Glauber dynamics of the Ising antiferromagnet in a field on the square bilayer

Every site of the square bilayer (each site has 4 in-plane bonds and 1 interlayer bond) has a spin + or −. A configuration's weight has a factor 2/3 per in-plane bond with equal spins, 5/6 per interlayer bond with equal spins and 2 per +. At rate 1 each site is redrawn given the rest. Bound the generator's least nonzero decay rate Δ, for all large periodic systems whose sides are multiples of 6 cells.

All bounds and ranges are rounded outwards (lower limits down, upper ones up). The percentage width comes from the printed bounds.

Dobrushin's bound. A one-site difference between two coupled copies heals at rate 1. It spreads to a neighbour no faster than its influence, the total variation by which it changes that neighbour's law. So Δ ≥ 1 − Σ influence. Throughout, outside neighbours are treated as independent, even if shared or adjacent, which only adds cases. A site's law, as one neighbour (the partner) changes, with one row for each value of its odds:
other neighbours | odds +:− without the partner | P(+) if the partner is +, − | influence (decimals rounded up)
in-plane bond:
in-plane +++, interlayer + | 40:81 | 80/323, 20/47 | 0.1779
in-plane +++, interlayer − | 32:45 | 64/199, 16/31 | 1200/6169
in-plane ++−, interlayer + | 10:9 | 20/47, 5/8 | 75/376
in-plane ++−, interlayer − | 8:5 | 16/31, 12/17 | 100/527
in-plane +−−, interlayer + | 5:2 | 5/8, 15/19 | 25/152
in-plane +−−, interlayer − | 18:5 | 12/17, 27/32 | 75/544
in-plane −−−, interlayer + | 45:8 | 15/19, 135/151 | 300/2869
in-plane −−−, interlayer − | 81:10 | 27/32, 243/263 | 675/8416
interlayer bond:
in-plane ++++ | 32:81 | 80/323, 64/199 | 0.0740
in-plane +++− | 8:9 | 20/47, 16/31 | 132/1457
in-plane ++−− | 2:1 | 5/8, 12/17 | 11/136
in-plane +−−− | 9:2 | 15/19, 27/32 | 33/608
in-plane −−−− | 81:8 | 135/151, 243/263 | 0.0300
With the largest influences rounded up, 1 − (4·75/376 + 1·0.0906) gives Δ ≥ 0.111.

Pairs. Minus the generator is a sum H of projectors hₓ = 1 − (conditional average over site x), which commute unless adjacent, so H² ≥ H + Σ{h,h′} over bonds. Also {h,h′} ≥ −c(h + h′), with c the two sites' maximal correlation given the rest. The largest distinct values:
bond | their odds without each other | joint weights | c²
in-plane | 10:9, 10:9 | [[100,135], [135,81]] | 10125²/(235·216·235·216) = 5625/141376
interlayer | 8:9, 8:9 | [[320,432], [432,405]] | 57024²/(752·837·752·837) = 0.008208
So the largest c on each bond equals the largest influence, and this gains nothing on Dobrushin.

The coefficient of h may depend on the other sites, which h leaves alone. An exact check shows {h,h′} + ah + a′h′ ≥ 0 with these a, listed by the site's odds without its partner, for partner +, −:
in-plane bond: 40:81 → 0.186, 0.175; 45:8 → 0.093, 0.194; 81:10 → 0.071, 0.191; 32:45 → 0.181, 0.204; 10:9 → 0.184, 0.218; 18:5 → 0.12, 0.221; 8:5 → 0.166, 0.233; 5:2 → 0.147, 0.22
interlayer bond: 32:81 → 0.06, 0.08; 81:8 → 0.03, 0.04; 8:9 → 0.078, 0.103; 9:2 → 0.052, 0.069; 2:1 → 0.074, 0.097
Over its bonds, a site's a add up, for example, to 0.175 + 3·0.184 + 0.078 = 0.805 amid in-plane +++−, interlayer +; 2·0.218 + 2·0.147 + 0.074 = 0.804 amid in-plane ++−−, interlayer +; 4·0.181 + 0.08 = 0.804 amid in-plane ++++, interlayer −; 0.204 + 3·0.166 + 0.103 = 0.805 amid in-plane +++−, interlayer −; 2·0.12 + 2·0.233 + 0.097 = 0.803 amid in-plane ++−−, interlayer −; 0.093 + 3·0.22 + 0.052 = 0.805 amid in-plane +−−−, interlayer +; 0.071 + 3·0.221 + 0.069 = 0.803 amid in-plane +−−−, interlayer −; 4·0.194 + 0.03 = 0.806 amid in-plane −−−−, interlayer +. The largest possible sum is 0.806, so Δ ≥ 0.194.

Clusters. A semidefinite program shares the products in H² among the bonds and the connected sets of k sites, so that each set's Σb{h,h′} + Σah is ≥ 0 for every boundary. Then Δ ≥ 1 − Σa, summed over the sets that contain a site.
k | shapes | boundary cases | Δ ≥ (each a constant) | Δ ≥ (each a depends on the neighbours) | unknowns in the latter | seconds
2 | 2 | 51 | 0.111 | 0.198 | 26 | 0.03
3 | 2 | 427 | 0.128 | 0.211 | 107 | 0.4
4 | 7 | 4042 | 0.144 | 0.218 | 299 | 52
Without the positive products of non-neighbours, k = 4 gives 0.212.

Upper bound. Δ ≤ ⟨H²⟩/⟨H⟩ for any test function. Take Σεₓuₓ, with u = 1, −1 on +, − and ε alternating in sign. With dₓ = hₓuₓ, the ratio is 1 + 2Σ_bonds Re(ε*ε′)⟨dd′⟩/Σ_sites |ε|²⟨d²⟩. Each average lies between its extremes over all boundary conditions of a surrounding patch:
patch | ⟨d²⟩ | ⟨dd′⟩ in-plane | ⟨dd′⟩ interlayer | Δ ≤
10 sites (0.01 s) | 0.632 to 0.897 | 0.108 to 0.166 | 0.0425 to 0.075 | 0.472
14 sites (0.02 s) | 0.666 to 0.877 | 0.112 to 0.164 | 0.046 to 0.0718 | 0.437
20 sites (0.4 s) | 0.696 to 0.868 | 0.118 to 0.158 | 0.0502 to 0.0695 | 0.399
Per cell, the last is 1 + (−8·0.118 − 2·0.0502)/(2·0.868). So 0.218 ≤ Δ ≤ 0.399, a width of 45% of the upper bound.